The magnetization curve of the spin-3/2 XX bond-alternating chain with single-ion anisotropy

Each cell n ∈ ℤ has spins aₙ and bₙ of length 3/2 (ħ = 1), and

H = H₀ − h Sᶻ_total, with H₀ = Σₙ [aˣₙbˣₙ + aʸₙbʸₙ + 0.5 (bˣₙaˣₙ₊₁ + bʸₙaʸₙ₊₁) − 0.5 [(aᶻₙ)² + (bᶻₙ)²]].

Bound M, the ground state's Sᶻ per cell, for h ≥ 0.

Bounds on energies, M and h are rounded outwards (lower ones down, upper ones up). Widths come from the printed bounds.

Let e(h) be the ground-state energy per cell. At h = 0.8, the translates of

K = 0.5 (aˣ₁bˣ₁ + aʸ₁bʸ₁) + 0.5 (aˣ₂bˣ₂ + aʸ₂bʸ₂) + 0.5 (bˣ₁aˣ₂ + bʸ₁aʸ₂) − 0.2 (aᶻ₁)² − 0.3 (aᶻ₂)² − 0.3 (bᶻ₁)² − 0.2 (bᶻ₂)² − 0.2 aᶻ₁ − 0.6 aᶻ₂ − 0.6 bᶻ₁ − 0.2 bᶻ₂

add up to H. The lowest sectors of K begin at −4.959 for total Sᶻ = 1 (40 states), −5.060 for 2 (31), −5.088 for 3 (20) and −5.026 for 4 (10). So e(0.8) ≥ −5.088.

Below, L ≤ e comes in the same way from clusters of up to six spins, with optimized weights. These are separate certificates, which are not printed, and L(0.8) = −5.045 improves on the bound from K. A matrix-product state with ⟨H₀⟩ ≤ ε and magnetization m (both rounded safely) gives e ≤ U = ε − hm, rounded up. Reversing all spins shows that M ≥ 0 for h > 0. A ground state at h is a trial state at h′, so (h′ − h)M ≤ U(h) − L(h′), and the best h′ on each side gives the last column. A cluster certificate proves M = 3 for h > 1.251.

h | ε | m | U | L | proved M
0 | −4.4635 | 0 | −4.4635 | −4.505 | within ±0.36
0.1 | −4.4557 | 0.1561 | −4.4713 | −4.509 | 0 to 0.50
0.2 | −4.4316 | 0.3162 | −4.4948 | −4.535 | 0 to 0.68
0.3 | −4.3896 | 0.484 | −4.5348 | −4.57 | 0.12 to 0.83
0.4 | −4.3271 | 0.6622 | −4.5919 | −4.63 | 0.28 to 1.03
0.5 | −4.2411 | 0.8531 | −4.6676 | −4.7 | 0.48 to 1.22
0.6 | −4.1281 | 1.0583 | −4.763 | −4.797 | 0.66 to 1.41
0.7 | −3.9839 | 1.28 | −4.8799 | −4.91 | 0.89 to 1.65
0.8 | −3.8031 | 1.5207 | −5.0196 | −5.045 | 1.11 to 1.90
0.9 | −3.5792 | 1.7839 | −5.1847 | −5.209 | 1.39 to 2.15
1 | −3.3036 | 2.0738 | −5.3774 | −5.399 | 1.68 to 2.40
1.1 | −2.9678 | 2.3933 | −5.6004 | −5.617 | 2.01 to 2.67
1.2 | −2.5581 | 2.7493 | −5.8572 | −5.8667 | 2.40 to 2.93
1.3 | −2.25 | 3 | −6.15 | −6.15 | 3

The trial magnetization rises at every step of this grid until it saturates.

At h = 0.6, the rows 0.4 and 0.8 give (−4.63 + 4.763)/0.2 ≤ M ≤ (−4.763 + 5.045)/0.2. That interval depends on the cluster (a run of sites in the order a₁, b₁, a₂, …) as follows. The row a₁…b₂ beats the −5.088 of K on the same cluster, because K has simple weights in place of the optimal ones.

best of up to three clusters of each length, by the sum of both L | L(0.4) | L(0.8) | M(0.6) | width, as a part of saturation | time
a₁b₁a₂ | −4.75 | −5.124 | 0.06 to 1.81 | 58% | 0.08 s
a₁…b₂ | −4.671 | −5.087 | 0.46 to 1.62 | 39% | 0.2 s
a₁…a₃ | −4.642 | −5.059 | 0.60 to 1.48 | 29% | 1 s
first table (up to 6 spins) | −4.63 | −5.045 | 0.66 to 1.41 | 25% | 2 s

The rounded table can't prove an exactly flat plateau, but it limits how wide one can be. A state of magnetization M has ⟨H₀⟩ ≥ L + hM for every row of the first table. To be a ground state it must lie at or below every trial energy, which is possible only between the fields listed here for chosen values of M.

M | ⟨H₀⟩ ≥ | lowest h | highest h
0 | −4.505 | 0 | (−4.4316 + 4.505)/0.3162 ≤ 0.24
1 | −4.197 | (−4.197 + 4.3271)/(1 − 0.6622) ≥ 0.38 | (−3.8031 + 4.197)/(1.5207 − 1) ≤ 0.76
2 | −3.399 | (−3.399 + 3.8031)/(2 − 1.5207) ≥ 0.84 | (−2.9678 + 3.399)/(2.3933 − 2) ≤ 1.10